Raising a lower bound with cutting planes, one fixed square at a time: 6 electrons in 5 orbitals of 1,4-dioxane

1,4-dioxane (C₄H₈O₂, SMILES C1COCCO1, with its heavy atoms numbered from the left). Bond lengths in Å: C4–C5 1.53; C4–H11 1.09. We keep 6 electrons in 5 delocalized RHF/6-31G orbitals, named by their main parts, and freeze the other 42. Filled in the mean field: 1 = σ(C4–C5) + σ(C4–H11), 2 = sp(O3), 3 = sp(O3) + σ(C4–C5) − σ(C4–H11). Empty: 4 = σ*(C4–C5), 5 = σ*(C4–H11).

Let a_p and b_p remove an up and a down electron from orbital p, and E_pq = a_p†a_q + b_p†b_q. Then H = Σ h_pq E_pq + ½ Σ (pq|rs) (E_pq E_rs − δ_qr E_ps) is defined by these rounded integrals, with h_pq = h_qp and (pq|rs) = (qp|rs) = (rs|pq). Any others are set to zero. That can drop small repulsion integrals. With that and the rounding, this H is only a model of the active space. Energies are in millihartree.
h11 = −2874, h22 = −2733, h33 = −2599, h44 = −1837, h55 = −1845, h12 = 6, h13 = 30, h14 = −240, h15 = −158, h23 = 9, h24 = 46, h25 = −38, h34 = −98, h35 = 174, h45 = −10
(11|11) = 607, (11|22) = 288, (11|33) = 501, (11|44) = 559, (11|55) = 502, (22|22) = 786, (22|33) = 342, (22|44) = 287, (22|55) = 294, (33|33) = 506, (33|44) = 456, (33|55) = 528, (44|44) = 610, (44|55) = 418, (55|55) = 637
(12|12) = 17, (13|13) = 124, (14|14) = 105, (15|15) = 61, (23|23) = 70, (24|24) = 11, (25|25) = 10, (34|34) = 63, (35|35) = 110, (45|45) = 23
(11|12) = −35, (11|13) = 18, (11|14) = 60, (11|15) = 59, (11|23) = −74, (11|24) = −11, (11|25) = 16, (11|34) = −10, (11|35) = −37, (11|45) = 20, (22|12) = 40, (22|13) = 8, (22|14) = 31, (22|15) = 12, (22|23) = 152, (22|24) = 13, (22|25) = −20, (22|34) = 34, (22|35) = −41, (22|45) = −11, (33|13) = −43, (33|14) = 42, (33|15) = 15, (33|23) = −49, (33|24) = −14, (33|25) = 10, (33|34) = 26, (33|35) = −17, (44|12) = −51, (44|13) = 88, (44|14) = 17, (44|15) = 61, (44|23) = −69, (44|25) = 26, (44|34) = −27, (44|35) = −73, (55|12) = 9, (55|13) = −114, (55|14) = 83, (55|23) = −64, (55|24) = −27, (55|34) = 56, (55|35) = 15, (55|45) = 15
(12|13) = −36, (12|23) = 21, (12|34) = 11, (12|35) = 11, (13|14) = −35, (13|15) = 14, (13|24) = 9, (13|25) = 10, (13|34) = −35, (13|35) = −39, (13|45) = −19, (14|15) = 29, (14|24) = −25, (14|25) = 8, (14|34) = 59, (14|35) = −30, (14|45) = 11, (15|25) = 12, (15|35) = −64, (23|24) = 11, (23|25) = −14, (24|34) = −21, (24|35) = 9, (25|35) = −25, (34|35) = −17, (34|45) = −11, (35|45) = 22

E₀ is the lowest energy of this finite-basis H for 6 electrons with total spin 0. ⟨H⟩ is linear in the moments γ_pq = ⟨E_pq⟩ and Γ(pq|rs) = ⟨E_pq E_rs⟩ − δ_qr γ_ps, the spin-free one- and two-electron reduced density matrices (RDMs). As H is real, we can take the state to be real, with γ_pq = γ_qp and Γ(pq|rs) = Γ(rs|pq) = Γ(qp|sr). Minimizing ⟨H⟩ over all values of the moments that meet a chosen set of necessary conditions is a semidefinite program, and gives a lower bound (the variational 2-RDM method, or bootstrap).

Our operators are the excitations E_pq, the triplet excitations M_pq = √6 b_p†a_q, the singlet pairs S_pq = b_q a_p + b_p a_q, the triplet pairs T_pq = √6 a_q a_p, the hole pairs S† and T†, and c_p = √2 a_p and c†. The square roots only clear fractions. Averaging a state over all directions of its spin leaves γ and Γ unchanged, so we always do so, for trial states too. Then γ and Γ determine the averages of our operators' products, through ⟨a_p†a_q⟩ = γ_pq/2, ⟨a_p†b_r†b_s a_q⟩ = [2Γ(pq|rs) + Γ(ps|rq)]/6 and ⟨a_p†a_r†a_s a_q⟩ = [Γ(pq|rs) − Γ(ps|rq)]/6, and the same with a and b exchanged.

The N-representability conditions that we impose are:
- Sum rules, two for the number of electrons and one for the total spin: Σ γ_pp = 6, Σ_r Γ(pq|rr) = 5γ_pq and Σ_r Γ(pr|rq) = −γ_pq.
- The square O†O has ⟨O†O⟩ ≥ 0 for every real combination O of the operators in a chosen basis, so that their moment matrix ⟨A†B⟩ is positive semidefinite. It has a block for each type of operator, and the constant 1 counts as type E. Complete blocks give the P (S, T), Q (S†, T†) and G (E, M) conditions.

For a cubic operator O, the three-body terms cancel in the anticommutator {O†, O} = O†O + OO†, which we take as its square. So ⟨{O†, O}⟩ ≥ 0 is one more condition on the same moments (Erdahl). Cubic operators in the basis get blocks of their own, with entries ⟨{A†, B}⟩. The blocks Ec and Ma hold the products E_pq c_r (spin 1/2) and M_pq a_r (spin 3/2), and if complete they give the T2 condition. Sc and Ta hold S_pq c_r (spin 1/2) and T_pq a_r (spin 3/2), and give T1. Not all are independent, as S_pq c_r + S_qr c_p + S_rp c_q = 0.

This H is small enough to diagonalize, so we do that first. To make a trial state, we take the main kets of the exact lowest state, and optimize and round their amplitudes. This trial state, which we don't normalize, gives an upper bound. In its kets, pq creates the singlet pair a_p†b_q† + a_q†b_p†, and pp creates a_p†b_p†.
ψ = 1000|11 22 33⟩ − 67|11 22 55⟩ − 52|22 33 44⟩ − 37|11 22 44⟩ − 37|13 22 55⟩ + 35|13 22 44⟩ − 28|22 33 55⟩ − 15|22 33 45⟩ − 14|11 23 55⟩ − 13|12 33 44⟩ − 12|11 23 44⟩ + 10|11 22 45⟩ + 10|14 22 35⟩ − 8|11 24 33⟩ + 8|22 44 55⟩ + 7|12 33 55⟩ + 5|11 25 33⟩ − 5|11 33 44⟩ − 4|11 24 35⟩ − 4|11 33 55⟩ − 4|14 25 33⟩ + 4|15 22 33⟩ − 3|13 22 45⟩ − 2|14 22 33⟩ + 2|23 44 55⟩ + |12 44 55⟩ + |14 22 55⟩ − |15 24 33⟩
Its energy is U ≈ −10442.115, and its correlation energy, counted from its first ket, is 31. The orbitals hold 1.99, 2.00, 1.98, 0.02 and 0.02 electrons, each rounded separately. By the gap we mean U minus the lower bound, and by a gain or loss a rise or fall of the lower bound. We also use E₀ to judge our progress and decide when to stop.

We start with every linear and quadratic operator in the basis. The bound is then −10442.947.

Instead of enlarging the basis, we now add cutting planes: single conditions ⟨{O†, O}⟩ ≥ 0, in which O has up to 5 terms with fixed coefficients. The most violated cut on a few operators is the lowest eigenvector of their moment matrix at the minimizer. We also try 1 − θ times that matrix plus θ times the trial state's, which favours an O that nearly annihilates ψ. The eigenvectors are scaled and rounded to integers.

If the square averages to −v at the minimizer and to s in ψ, then moving the minimizer a fraction v/(v + s) of the way to ψ satisfies the cut. So its gain has the ceiling gap × v/(v + s). At each step we search the cubic operators for small sets that give a violated cut, and shortlist up to ten by cheap estimates that use ψ. We make their cuts for θ = 0, 0.5, 0.8 and 0.95, and discard any that the minimizer satisfies. We try the rest by solving again, and keep the best. Those that we show or work through are picked afterwards: the winner, and a random sample that favours cuts from the same set. Choices are made before rounding, and ties or very near ties are broken arbitrarily. Gains, losses and computed bounds follow from the rounded gaps, so a very small gain or loss shows as zero. Moments, matrix entries, weights and other diagnostics are each rounded from unrounded values, so they can disagree in the last digits, or show as zero when small. Numbers are computed in floating point unless they are called proved. Proved bounds are rounded outwards, and the windows between them come from the printed numbers, as do percentages. By the minimizer we mean the optimal moments, taken near their analytic centre if they aren't unique.

The dual solution is a certificate: it writes ⟨H⟩ as the bound plus nonnegative terms, such as weighted squares. A term's slack is its value in ψ, so the slacks add up to the gap and show where the bound, or ψ, falls short. In a tight certificate, an operator's square can therefore have a large weight only if the operator nearly annihilates ψ. A certificate's split into squares isn't unique, so squares that we quote in different places can come from different splits.

Step 1. The gap is 0.832. We try 28 cuts, and show 7.
The minimizer has Γ(45|54) = −0.0011 (0.0004 in ψ; coefficient 23 in ⟨H⟩, counting every term with this moment) and γ55 = 0.0191 (0.0183 in ψ). For A = S45c3, B = S44c1 and C = S55c1,
⟨{A†, A}⟩ = 4 − 2γ33 − 2γ44 − 2γ55 + Γ(33|44) + Γ(33|55) + 2Γ(44|55) + 2Γ(45|54) = 0.00298
⟨{A†, B}⟩ = 2Γ(13|45) = −0.00392, ⟨{B†, B}⟩ = 8 − 4γ11 − 8γ44 + 4Γ(11|44) + 4Γ(44|44) = 0.0398
⟨{A†, C}⟩ = 2Γ(13|54) = 0.01774, ⟨{B†, C}⟩ = 4Γ(45|45) = 0.019, ⟨{C†, C}⟩ = 8 − 4γ11 − 8γ55 + 4Γ(11|55) + 4Γ(55|55) = 0.081
In ψ, these entries are 0.003739; −0.002823, 0.04164; 0.015083, 0.011945, 0.08193.
θ | O | ⟨{O†, O}⟩ | in ψ | ceiling | gain
0 | 4A + B − C | −0.043 | 0.016 | 0.61 | 0.105
0.5 | 12A − 3C + 2B | −0.38 | 0.078 | 0.69 | 0.111
0.8 | 13A − 3C + 2B | −0.42 | 0.069 | 0.71 | 0.103
0.95 | 14A − 3C + 2B | −0.47 | 0.068 | 0.73 | 0.093
0.8 | 6 M11a5 + 5 M31a5 − 4 M33a5 − 3 M13a4 − M31a4 | −0.16 | 0.092 | 0.53 | 0.035
0.5 | 6 S45c3 − 3 S34c5 + 3 S44c1 − 2 S55c1 + S44c3 | −0.22 | 0.053 | 0.67 | 0.206
0.95 | 11 S34c5 + 11 S45c3 − 2 S55c1 | −0.12 | 0.030 | 0.67 | 0.044
We keep the square of 6 S45c3 − 3 S34c5 + 3 S44c1 − 2 S55c1 + S44c3. Since S44c3 takes an electron from the nearly empty σ*(C4–C5), and its adjoint puts an electron into the nearly full orbital 3, both nearly annihilate ψ, and its square averages to only 0.083 there.

Step 2. The gap is 0.626. We try 20 cuts, and show 7.
Terms with most slack, taking at most one from each block: the square of E13 + 0.88 E44 − 0.63 E55 − 0.72 + … with weight 106 has 0.11; the square of S45c3 − 0.5 S34c5 + 0.5 S44c1 − 0.33 S55c1 + … with weight 62 has 0.09.
The minimizer has Γ(44|55) = 0.005 (0.002 in ψ) and Γ(55|55) = 0.0177 (0.0169 in ψ). For A = M54a5 and B = M31a5,
⟨{A†, A}⟩ = 3γ55 − Γ(44|55) − 2Γ(45|54) − 3Γ(55|55) = 0.000274
⟨{A†, B}⟩ = −Γ(13|54) − 2Γ(14|53) = 0.01006, ⟨{B†, B}⟩ = 3γ33 − 2Γ(11|33) + Γ(11|55) − Γ(13|31) − Γ(15|51) − 2Γ(33|55) − Γ(35|53) = 0.0454
In ψ, these entries are 0.00172; 0.00757, 0.0466.
θ | O | ⟨{O†, O}⟩ | in ψ | ceiling | gain
0 | 4A − B | −0.031 | 0.014 | 0.43 | 0.078
0.5 | 5A − B | −0.048 | 0.014 | 0.48 | 0.088
0.95 | 6A − B | −0.065 | 0.018 | 0.49 | 0.085
0 | 3 M54a5 + M13a5 | −0.016 | 0.0080 | 0.42 | 0.078
0.8 | 12 S14c5 − 6 S15c4 + 5 S44c3 + 4 S44c1 − S44c2 | −0.72 | 0.084 | 0.56 | 0.161
0.8 | 6 S14c5 − 4 S15c4 + 3 S45c3 + S44c3 | −0.19 | 0.020 | 0.57 | 0.093
0.95 | 4 S15c4 + 2 S35c4 − S25c4 | −0.042 | 0.0030 | 0.58 | 0.088
We keep the square of 12 S14c5 − 6 S15c4 + 5 S44c3 + 4 S44c1 − S44c2. Since S44c2 takes an electron from the nearly empty σ*(C4–C5), and its adjoint puts an electron into the nearly full sp(O3), both nearly annihilate ψ, and its square averages to only 0.057 there.

Step 3. The gap is 0.465. We try 18 cuts, and show 5.
Terms with most slack: the square of S45c3 − 0.5 S34c5 + 0.5 S44c1 − 0.33 S55c1 + … with weight 79 has 0.12; the square of E35 − 0.73 E44 − 0.72 E13 + 0.67 + … with weight 119 has 0.08; the square of M21 − 0.72 M14 − 0.53 M34 − 0.33 M44 + … with weight 46 has 0.041.
The minimizer has γ44 = 0.01601 (0.01568 in ψ) and Γ(15|43) = 0.0032 (0.0026 in ψ; coefficient 0 in ⟨H⟩). For A = S35c4, B = S44c1, C = S44c3 and D = S44c2,
⟨{A†, A}⟩ = 4 − 2γ33 − 2γ44 − 2γ55 + Γ(33|44) + 2Γ(33|55) + 2Γ(35|53) + Γ(44|55) = 0.0026
⟨{A†, B}⟩ = −2Γ(13|45) − 2Γ(15|43) = −0.0043, ⟨{B†, B}⟩ = 8 − 4γ11 − 8γ44 + 4Γ(11|44) + 4Γ(44|44) = 0.0416
⟨{A†, C}⟩ = 2γ45 − 2Γ(33|45) − 2Γ(34|53) − 2Γ(44|45) = 0.00134, ⟨{B†, C}⟩ = −4γ13 + 4Γ(13|44) = −0.05436, ⟨{C†, C}⟩ = 8 − 4γ33 − 8γ44 + 4Γ(33|44) + 4Γ(44|44) = 0.0825
⟨{A†, D}⟩ = −2Γ(23|45) − 2Γ(25|43) = 0.0016, ⟨{B†, D}⟩ = −4γ12 + 4Γ(12|44) = 0.0155, ⟨{C†, D}⟩ = −4γ23 + 4Γ(23|44) = −0.0005, ⟨{D†, D}⟩ = 8 − 4γ22 − 8γ44 + 4Γ(22|44) + 4Γ(44|44) = 0.058
In ψ, these entries are 0.0030; −0.00247, 0.0416; 0.0010, −0.0541, 0.0825; 0.0009, 0.0152, −0.0022, 0.057.
θ | O | ⟨{O†, O}⟩ | in ψ | ceiling | gain
0 | 8A + 8B + 5C − 2D | −0.21 | 0.11 | 0.31 | 0.012
0.8 | 8B + 7A + 5C − 2D | −0.18 | 0.10 | 0.30 | 0.012
0.95 | 13 M11a3 + 9 M51a4 + 5 M53a4 − 4 M11a2 − 2 M52a4 | −0.20 | 0.14 | 0.274 | 0.012
0.8 | 13 S15c4 − 9 S55c3 − 7 S14c5 + 5 S55c1 + 2 S55c2 | −0.34 | 0.11 | 0.35 | 0.023
0.95 | 16 S34c5 − 5 S44c1 − 3 S35c4 − 2 S44c3 + S44c2 | −0.27 | 0.081 | 0.36 | 0.011
We keep the square of 13 S15c4 − 9 S55c3 − 7 S14c5 + 5 S55c1 + 2 S55c2.

Step 4. The gap is 0.442. We try 17 cuts, and show 6.
The minimizer has Γ(45|54) = −0.0004 (0.0004 in ψ; coefficient 23 in ⟨H⟩) and γ55 = 0.0189 (0.0183 in ψ). For A = S45c3, B = S45c2, C = S55c1 and D = S44c1,
⟨{A†, A}⟩ = 4 − 2γ33 − 2γ44 − 2γ55 + Γ(33|44) + Γ(33|55) + 2Γ(44|55) + 2Γ(45|54) = 0.00302
⟨{A†, B}⟩ = −2γ23 + Γ(23|44) + Γ(23|55) = 0.00063, ⟨{B†, B}⟩ = 4 − 2γ22 − 2γ44 − 2γ55 + Γ(22|44) + Γ(22|55) + 2Γ(44|55) + 2Γ(45|54) = 0.0042
⟨{A†, C}⟩ = 2Γ(13|54) = 0.01445, ⟨{B†, C}⟩ = 2Γ(12|54) = −0.0039, ⟨{C†, C}⟩ = 8 − 4γ11 − 8γ55 + 4Γ(11|55) + 4Γ(55|55) = 0.083
⟨{A†, D}⟩ = 2Γ(13|45) = −0.0026, ⟨{B†, D}⟩ = 2Γ(12|45) = 0.0013, ⟨{C†, D}⟩ = 4Γ(45|45) = 0.0143, ⟨{D†, D}⟩ = 8 − 4γ11 − 8γ44 + 4Γ(11|44) + 4Γ(44|44) = 0.042
In ψ, these entries are 0.00374; 0.000063, 0.00417; 0.015083, −0.00332, 0.08193; −0.00282, 0.00084, 0.01195, 0.0416.
θ | O | ⟨{O†, O}⟩ | in ψ | ceiling | gain
0 | 13A − 4B − 3C + 2D | −0.12 | 0.036 | 0.34 | 0.037
0.8 | 14A − 3B − 3C + 2D | −0.13 | 0.031 | 0.36 | 0.032
0.5 | 8 M43a4 − 8 M51a5 − 5 M41a5 + 4 M43a5 − 4 M51a4 | −0.16 | 0.069 | 0.31 | 0.042
0.8 | 6 S45c1 − 3 S44c1 − 3 S44c3 + S44c2 + S55c1 | −0.053 | 0.016 | 0.34 | 0.022
0.95 | 17 S45c1 − 6 S44c3 − 4 S44c1 + 3 S55c3 + 2 S44c2 | −0.31 | 0.073 | 0.36 | 0.029
0.95 | 13 S45c3 + 3 S44c1 − 3 S55c1 + S44c3 | −0.068 | 0.056 | 0.242 | 0.015
We keep the square of 8 M43a4 − 8 M51a5 − 5 M41a5 + 4 M43a5 − 4 M51a4.

Step 5. The gap is 0.400. We try 21 cuts, and show 6.
The minimizer has γ55 = 0.0189 (0.0183 in ψ) and γ44 = 0.0161 (0.0157 in ψ). For A = S35c4, B = S55c1 and C = S55c3,
⟨{A†, A}⟩ = 4 − 2γ33 − 2γ44 − 2γ55 + Γ(33|44) + 2Γ(33|55) + 2Γ(35|53) + Γ(44|55) = 0.00262
⟨{A†, B}⟩ = 2Γ(14|53) = −0.0159, ⟨{B†, B}⟩ = 8 − 4γ11 − 8γ55 + 4Γ(11|55) + 4Γ(55|55) = 0.0808
⟨{A†, C}⟩ = 2γ45 + 2Γ(34|53) − 2Γ(45|55) = −0.00875, ⟨{B†, C}⟩ = −4γ13 + 4Γ(13|55) = 0.0531, ⟨{C†, C}⟩ = 8 − 4γ33 − 8γ55 + 4Γ(33|55) + 4Γ(55|55) = 0.040
In ψ, these entries are 0.003037; −0.01511, 0.0819; −0.0097, 0.0542, 0.041.
θ | O | ⟨{O†, O}⟩ | in ψ | ceiling | gain
0 | 8A + 3B − 2C | −0.066 | 0.030 | 0.275 | 0.010
0.5 | 7A + 2B − C | −0.044 | 0.013 | 0.31 | 0.009
0.95 | 12A + 3B − C | −0.11 | 0.035 | 0.30 | 0.007
0.95 | 16 M51a5 − 4 M53a4 + 2 M41a4 − M43a5 + M52a4 | −0.17 | 0.11 | 0.243 | 0.008
0.8 | 13 S45c3 − 11 S34c5 + 6 S24c5 + 4 S44c1 − 3 S55c1 | −0.42 | 0.087 | 0.33 | 0.037
0.5 | 6 S35c4 − 2 S25c4 + 2 S55c1 − S55c3 | −0.058 | 0.011 | 0.34 | 0.024
We keep the square of 13 S45c3 − 11 S34c5 + 6 S24c5 + 4 S44c1 − 3 S55c1.

Step 6. The gap is 0.363. We try 19 cuts, and show 7.
The minimizer has γ44 = 0.0162 (0.0157 in ψ). For A = S44c1, B = S45c3, C = S44c3, D = S55c1 and F = S44c2,
⟨{A†, A}⟩ = 8 − 4γ11 − 8γ44 + 4Γ(11|44) + 4Γ(44|44) = 0.04124
⟨{A†, B}⟩ = 2Γ(13|45) = −0.002686, ⟨{B†, B}⟩ = 4 − 2γ33 − 2γ44 − 2γ55 + Γ(33|44) + Γ(33|55) + 2Γ(44|55) + 2Γ(45|54) = 0.003887
⟨{A†, C}⟩ = −4γ13 + 4Γ(13|44) = −0.053984, ⟨{B†, C}⟩ = −4γ45 + 2Γ(33|45) + 4Γ(44|45) = 0.00669, ⟨{C†, C}⟩ = 8 − 4γ33 − 8γ44 + 4Γ(33|44) + 4Γ(44|44) = 0.08216
⟨{A†, D}⟩ = 4Γ(45|45) = 0.01426, ⟨{B†, D}⟩ = 2Γ(13|54) = 0.01651, ⟨{C†, D}⟩ = 0, ⟨{D†, D}⟩ = 8 − 4γ11 − 8γ55 + 4Γ(11|55) + 4Γ(55|55) = 0.08165
⟨{A†, F}⟩ = −4γ12 + 4Γ(12|44) = 0.01546, ⟨{B†, F}⟩ = 2Γ(23|45) = −0.00228, ⟨{C†, F}⟩ = −4γ23 + 4Γ(23|44) = −0.0015, ⟨{D†, F}⟩ = 0, ⟨{F†, F}⟩ = 8 − 4γ22 − 8γ44 + 4Γ(22|44) + 4Γ(44|44) = 0.0578
In ψ, these entries are 0.04164; −0.00282, 0.00374; −0.05412, 0.00639, 0.0825; 0.01195, 0.01508, 0, 0.0819; 0.0152, −0.0020, −0.0022, 0, 0.0565.
θ | O | ⟨{O†, O}⟩ | in ψ | ceiling | gain
0 | 11A + 11B + 6C − 4D − 2F | −0.19 | 0.11 | 0.230 | 0.028
0.5 | 19B + 14A + 8C − 6D − 3F | −0.41 | 0.18 | 0.252 | 0.033
0.8 | 18B + 11A + 6C − 5D − 2F | −0.29 | 0.11 | 0.263 | 0.033
0.95 | 11B + 6A + 3C − 3D − F | −0.10 | 0.038 | 0.263 | 0.040
0.5 | 5 S45c3 − 4 S35c4 − 2 S45c1 − 2 S45c2 − 2 S55c1 | −0.045 | 0.016 | 0.268 | 0.008
0.95 | 13 S45c3 + 3 S44c1 − 3 S55c1 + S44c3 | −0.059 | 0.056 | 0.186 | 0.007
0.8 | 14 S45c3 − 3 S45c2 − 3 S55c1 + 2 S44c1 | −0.13 | 0.031 | 0.293 | 0.017
We keep the square of 11 S45c3 + 6 S44c1 + 3 S44c3 − 3 S55c1 − S44c2.

Step 7. The gap is 0.323. We try 14 cuts, and show 5.
Slack in each block or other part of the certificate, leaving out any that rounds to zero: E 0.137, M 0.026, S 0.022, S† 0.020, T† 0.031, cuts 0.087.
Terms with most slack: the square of E35 − 0.47 E44 − 0.45 E15 + 0.51 + … with weight 191 has 0.07; the square of S45c3 + 0.55 S44c1 + 0.27 S44c3 − 0.27 S55c1 + … with weight 75 has 0.024; the square of S14c5 − 0.5 S15c4 + 0.42 S44c3 + 0.33 S44c1 + … with weight 40 has 0.024.
The minimizer has γ55 = 0.0189 (0.0183 in ψ) and γ44 = 0.0162 (0.0157 in ψ). For A = S35c4, B = S25c4 and C = S55c1,
⟨{A†, A}⟩ = 4 − 2γ33 − 2γ44 − 2γ55 + Γ(33|44) + 2Γ(33|55) + 2Γ(35|53) + Γ(44|55) = 0.00274
⟨{A†, B}⟩ = −2γ23 + Γ(23|44) + 2Γ(23|55) + 2Γ(25|53) = 0.00094, ⟨{B†, B}⟩ = 4 − 2γ22 − 2γ44 − 2γ55 + Γ(22|44) + 2Γ(22|55) + 2Γ(25|52) + Γ(44|55) = 0.0036
⟨{A†, C}⟩ = 2Γ(14|53) = −0.0159, ⟨{B†, C}⟩ = 2Γ(14|52) = 0.0028, ⟨{C†, C}⟩ = 8 − 4γ11 − 8γ55 + 4Γ(11|55) + 4Γ(55|55) = 0.079
In ψ, these entries are 0.003037; −0.00017, 0.00204; −0.01511, 0.0026, 0.0819.
θ | O | ⟨{O†, O}⟩ | in ψ | ceiling | gain
0 | 5A − 2B + C | −0.027 | 0.0079 | 0.250 | 0.010
0.5 | 5A − B + C | −0.023 | 0.0053 | 0.263 | 0.009
0 | 3 M11a4 − 3 M11a5 + 2 M13a4 + 2 M13a5 − M12a4 | −0.016 | 0.0070 | 0.225 | 0.035
0.95 | 7 S35c4 − 2 S25c4 + 2 S55c1 − S55c3 | −0.063 | 0.010 | 0.279 | 0.017
0.5 | 5 S35c4 − 5 S45c1 + 3 S44c1 + 3 S44c3 − S44c2 | −0.058 | 0.025 | 0.226 | 0.010
We keep the square of 3 M11a4 − 3 M11a5 + 2 M13a4 + 2 M13a5 − M12a4.

Step 8. The gap is 0.288. We try 19 cuts, and show 5.
The minimizer has γ55 = 0.0189 (0.0183 in ψ) and γ44 = 0.0161 (0.0157 in ψ). For A = S35c4, B = S45c2 and C = S55c1,
⟨{A†, A}⟩ = 4 − 2γ33 − 2γ44 − 2γ55 + Γ(33|44) + 2Γ(33|55) + 2Γ(35|53) + Γ(44|55) = 0.00288
⟨{A†, B}⟩ = γ23 − Γ(23|55) + Γ(24|43) − Γ(25|53) = −0.0003, ⟨{B†, B}⟩ = 4 − 2γ22 − 2γ44 − 2γ55 + Γ(22|44) + Γ(22|55) + 2Γ(44|55) + 2Γ(45|54) = 0.0058
⟨{A†, C}⟩ = 2Γ(14|53) = −0.01577, ⟨{B†, C}⟩ = 2Γ(12|54) = −0.00414, ⟨{C†, C}⟩ = 8 − 4γ11 − 8γ55 + 4Γ(11|55) + 4Γ(55|55) = 0.08235
In ψ, these entries are 0.003037; 0.00002, 0.0042; −0.01511, −0.0033, 0.0819.
θ | O | ⟨{O†, O}⟩ | in ψ | ceiling | gain
0 | 5A + B + C | −0.0088 | 0.0045 | 0.191 | 0.004
0.95 | 15A + 3C + 2B | −0.075 | 0.039 | 0.189 | 0.003
0.8 | 16 M54a5 + 5 M11a5 − 4 M53a5 + 2 M11a4 − M41a5 | −0.12 | 0.13 | 0.138 | 0.002
0.5 | 12 S34c5 − 7 S14c5 − S33c5 | −0.062 | 0.061 | 0.145 | 0.002
0.95 | 2 S34c5 − S14c5 | −0.0011 | 0.0013 | 0.132 | 0.001
We keep the square of 5 S35c4 + S45c2 + S55c1.

Step 9. The gap is 0.284. We try 16 cuts, and show 8.
The minimizer has γ55 = 0.0189 (0.0183 in ψ) and γ44 = 0.0161 (0.0157 in ψ). For A = S14c5, B = S44c3 and C = S11c5,
⟨{A†, A}⟩ = 4 − 2γ11 − 2γ44 − 2γ55 + 2Γ(11|44) + Γ(11|55) + 2Γ(14|41) + Γ(44|55) = 0.00293
⟨{A†, B}⟩ = 2Γ(14|53) = −0.01578, ⟨{B†, B}⟩ = 8 − 4γ33 − 8γ44 + 4Γ(33|44) + 4Γ(44|44) = 0.0836
⟨{A†, C}⟩ = −4γ14 + 4Γ(11|14) + 2Γ(14|55) = −0.0028, ⟨{B†, C}⟩ = 0, ⟨{C†, C}⟩ = 8 − 8γ11 − 4γ55 + 4Γ(11|11) + 4Γ(11|55) = 0.064
In ψ, these entries are 0.00305; −0.01511, 0.0825; −0.00125, 0, 0.063.
θ | O | ⟨{O†, O}⟩ | in ψ | ceiling | gain
0 | 21A + 4B + C | −0.075 | 0.14 | 0.099 | 0.003
0.5 | 26A + 5B + C | −0.11 | 0.19 | 0.104 | 0.003
0.8 | 27A + 5B + C | −0.12 | 0.20 | 0.107 | 0.003
0.95 | 32A + 6B + C | −0.16 | 0.27 | 0.106 | 0.003
0.8 | 21 S14c5 + 4 S44c3 − 3 S13c5 + 3 S33c5 + S11c5 | −0.16 | 0.12 | 0.162 | 0.005
0.95 | 16 S14c5 + 3 S44c3 + S33c5 | −0.057 | 0.061 | 0.137 | 0.004
0.5 | 11 S14c5 + 2 S44c3 + S33c5 | −0.029 | 0.033 | 0.133 | 0.004
0.8 | 18 S45c3 + 4 S44c1 − 4 S45c2 − 4 S55c1 + S44c3 | −0.030 | 0.050 | 0.107 | 0.001
We keep the square of 21 S14c5 + 4 S44c3 − 3 S13c5 + 3 S33c5 + S11c5.

With 9 cuts, the bound is −10442.394 and the gap is 0.279. We stop here, because our limited search finds no candidate that gains much, though a wider one might. These are the cuts' weights in the final certificate, and what each is now worth:
step | gain when added | weight now | loss if removed now
1 | 0.206 | 0 | 0.000
2 | 0.161 | 0 | 0.000
3 | 0.023 | 0.12 | 0.012
4 | 0.042 | 0 | 0.000
5 | 0.037 | 0.11 | 0.015
6 | 0.040 | 0.39 | 0.025
7 | 0.035 | 5.4 | 0.036
8 | 0.004 | 0.72 | 0.002
9 | 0.005 | 0.057 | 0.005
Putting the cuts' terms into the basis instead (26 more operators), so that the solver can choose the coefficients, leaves a gap of 0.190.

For comparison, we can always take the most violated cut that we find, with θ = 0. To offset the factors √6, we divide the violations in blocks Ma and Ta by 1.5 before comparing them. That gives these cuts and gaps: 7 S45c3 + 5 S44c1 − 4 S34c5 − 3 S55c1 + 2 S44c3 → 0.640; 5 S34c5 − 4 S35c4 − 4 S44c1 − 2 S44c3 + S44c2 → 0.552; 11 S45c1 − 6 S44c3 − 5 S44c1 + 3 S55c3 + 2 S44c2 → 0.467; 3 S14c5 − 2 S45c1 + 2 S45c3 + S44c3 − S55c3 → 0.380; 7 S15c4 − 6 S14c5 + 2 S44c1 − S33c5 − S55c1 → 0.374; 5 S34c5 − 3 S24c5 − 3 S45c3 − S44c1 + S55c3 → 0.359; 8 S15c4 − 5 S55c3 + 3 S55c1 − S44c1 + S55c2 → 0.320; 11 S35c4 − 6 S45c1 + 4 S55c1 − 3 S55c3 − 2 S44c1 → 0.311; 6 M53a5 − 6 M54a5 + M31a5 + M41a5 + M51a4 → 0.309. After as many cuts, the search above had 0.279.

Completing every cubic block would leave a gap of 0.023.

The sum-of-squares certificate for the conditions that we chose, rounded to rational numbers and verified in exact arithmetic, proves E₀ ≥ −10442.395.

With the trial state, we have proved −10442.395 ≤ E₀ ≤ −10442.115, a window of 0.280, or 0.90% of ψ's correlation energy. Our earlier diagonalization gave E₀ ≈ −10442.138, so the lower bound is off by 0.257 and the upper by 0.023.